Twelve impenetrable particles of unequal masses

Point particles of masses 2, 1, 2, 1, 6, 6, 2, 6, 6, 1, 6 and 6 keep that order in a hard box of length 1. H = −Σ(1/mᵢ)∂ᵢ², and ψ vanishes at every contact, so this is a billiard in a 12-simplex. Bound its ground energy E, in units of π².

Bounds are rounded outwards (lower ones down, upper ones up). Percentages come from the printed bounds.

Equal masses m are free fermions with E = 650/m, and adding mass lowers E, so 325/3 ≤ E ≤ 650.

Let s₀, …, s₁₂ be the gaps. Their product φ is positive, and its local energy Hφ/φ, whose minimum is a lower bound (Barta), is 1/(s₀s₁) + 2/(s₁s₂) + 1/(s₂s₃) + 2/(s₃s₄) + 1/(3s₄s₅) + 1/(3s₅s₆) + 1/(s₆s₇) + 1/(3s₇s₈) + 1/(3s₈s₉) + 2/(s₉s₁₀) + 1/(3s₁₀s₁₁) + 1/(3s₁₁s₁₂). Apply AM–GM with the weights (6, 7, 4, 8, 3, 3, 6, 3, 2, 8, 2, 5)/57. The resulting monomial is least at s = (6, 13, 11, 12, 11, 6, 9, 9, 5, 10, 10, 7, 5)/114, so π²E ≥ 8×57³/(5¹⁰·6¹²·7¹⁴·8²⁰·9¹⁸·10²⁰·11²²·12²⁸·13¹³·18⁹·30⁵)^(1/57), or E ≥ 158.2.

Dropping the kinetic energy of every (k + 1)-th particle turns it into a wall that may stand anywhere. A block between walls costs e/length², and by Hölder the blocks together cost at least (Σ∛e)³. Unequal blocks are triangles and tetrahedra, certified by finite elements. Their e and all cube roots are rounded down.

k | frozen particles | blocks' masses and e | cost
1 | 1, 3, 5, 7, 9, 11 | (1) 1; (1) 1; (6) 1/6; (6) 1/6; (1) 1; (6) 1/6 | (1 + 1 + 0.550 + 0.550 + 1 + 0.550)³ ≥ 100.5
1 | 2, 4, 6, 8, 10, 12 | (2) 1/2; (2) 1/2; (6) 1/6; (2) 1/2; (6) 1/6; (6) 1/6 | (0.793 + 0.793 + 0.550 + 0.793 + 0.550 + 0.550)³ ≥ 65.40
2 | 1, 4, 7, 10 | (1, 2) 3.643; (6, 6) 5/6; (6, 6) 5/6; (6, 6) 5/6 | (1.538 + 0.941 + 0.941 + 0.941)³ ≥ 82.93
2 | 2, 5, 8, 11 | (2) 1/2; (2, 1) 3.643; (6, 2) 1.555; (6, 1) 2.475; (6) 1/6 | (0.793 + 1.538 + 1.158 + 1.352 + 0.550)³ ≥ 156.6
2 | 3, 6, 9, 12 | (2, 1) 3.643; (1, 6) 2.475; (2, 6) 1.555; (1, 6) 2.475 | (1.538 + 1.352 + 1.158 + 1.352)³ ≥ 157.4
3 | 1, 5, 9 | (1, 2, 1) 11.72; (6, 2, 6) 3.514; (1, 6, 6) 5.220 | (2.271 + 1.520 + 1.734)³ ≥ 168.6
3 | 2, 6, 10 | (2) 1/2; (2, 1, 6) 6.729; (2, 6, 6) 3.665; (6, 6) 5/6 | (0.793 + 1.887 + 1.541 + 0.941)³ ≥ 137.5
3 | 3, 7, 11 | (2, 1) 3.643; (1, 6, 6) 5.220; (6, 6, 1) 5.220; (6) 1/6 | (1.538 + 1.734 + 1.734 + 0.550)³ ≥ 171.5
3 | 4, 8, 12 | (2, 1, 2) 8.892; (6, 6, 2) 3.665; (6, 1, 6) 4.941 | (2.071 + 1.541 + 1.703)³ ≥ 150.1

Each particle moves in k of its k + 1 rows, so E ≥ 100.5 + 65.40 ≥ 165.9, E ≥ (82.93 + 156.6 + 157.4)/2 ≥ 198.4 and E ≥ (168.6 + 137.5 + 171.5 + 150.1)/3 ≥ 209.2. From above, try Πsᵃ, with a power a for each gap.

gap | adjacent Σ1/m | a | Σ(1/m)/(2a − 1) | mean s
s₀ | 1/2 | 5/4 | 1/3 | 3.5/53.5 = 0.065
s₁ | 1/2 + 1 = 3/2 | 2 | 1/2 | 5/53.5 = 0.093
s₂ | 1 + 1/2 = 3/2 | 2 | 1/2 | 5/53.5 = 0.093
s₃ | 1/2 + 1 = 3/2 | 2 | 1/2 | 5/53.5 = 0.093
s₄ | 1 + 1/6 = 7/6 | 7/4 | 7/15 | 4.5/53.5 = 0.084
s₅ | 1/6 + 1/6 = 1/3 | 5/4 | 2/9 | 3.5/53.5 = 0.065
s₆ | 1/6 + 1/2 = 2/3 | 3/2 | 1/3 | 4/53.5 = 0.075
s₇ | 1/2 + 1/6 = 2/3 | 3/2 | 1/3 | 4/53.5 = 0.075
s₈ | 1/6 + 1/6 = 1/3 | 5/4 | 2/9 | 3.5/53.5 = 0.065
s₉ | 1/6 + 1 = 7/6 | 7/4 | 7/15 | 4.5/53.5 = 0.084
s₁₀ | 1 + 1/6 = 7/6 | 7/4 | 7/15 | 4.5/53.5 = 0.084
s₁₁ | 1/6 + 1/6 = 1/3 | 5/4 | 2/9 | 3.5/53.5 = 0.065
s₁₂ | 1/6 | 1 | 1/6 | 3/53.5 = 0.056

With Σ(2a + 1) = 53.5 and the fourth column's sum, Dirichlet's integral gives π²E ≤ 52.5×51.5×(71/15)/4. A polynomial factor improves on it:

degree | terms | E ≤ | excess over 209.2 | time
0 | 1 | 324.2 | 55% | 6 ms
1 | 13 | 318.0 | 52% | 6 ms
2 | 91 | 294.2 | 41% | 20 ms
3 | 455 | 286.0 | 37% | 0.4 s

So 209.2 ≤ E ≤ 286.0, where the lower bound is that of k = 3. The last trial state has the mean gaps (0.067, 0.098, 0.099, 0.098, 0.089, 0.060, 0.073, 0.073, 0.060, 0.087, 0.087, 0.060, 0.049).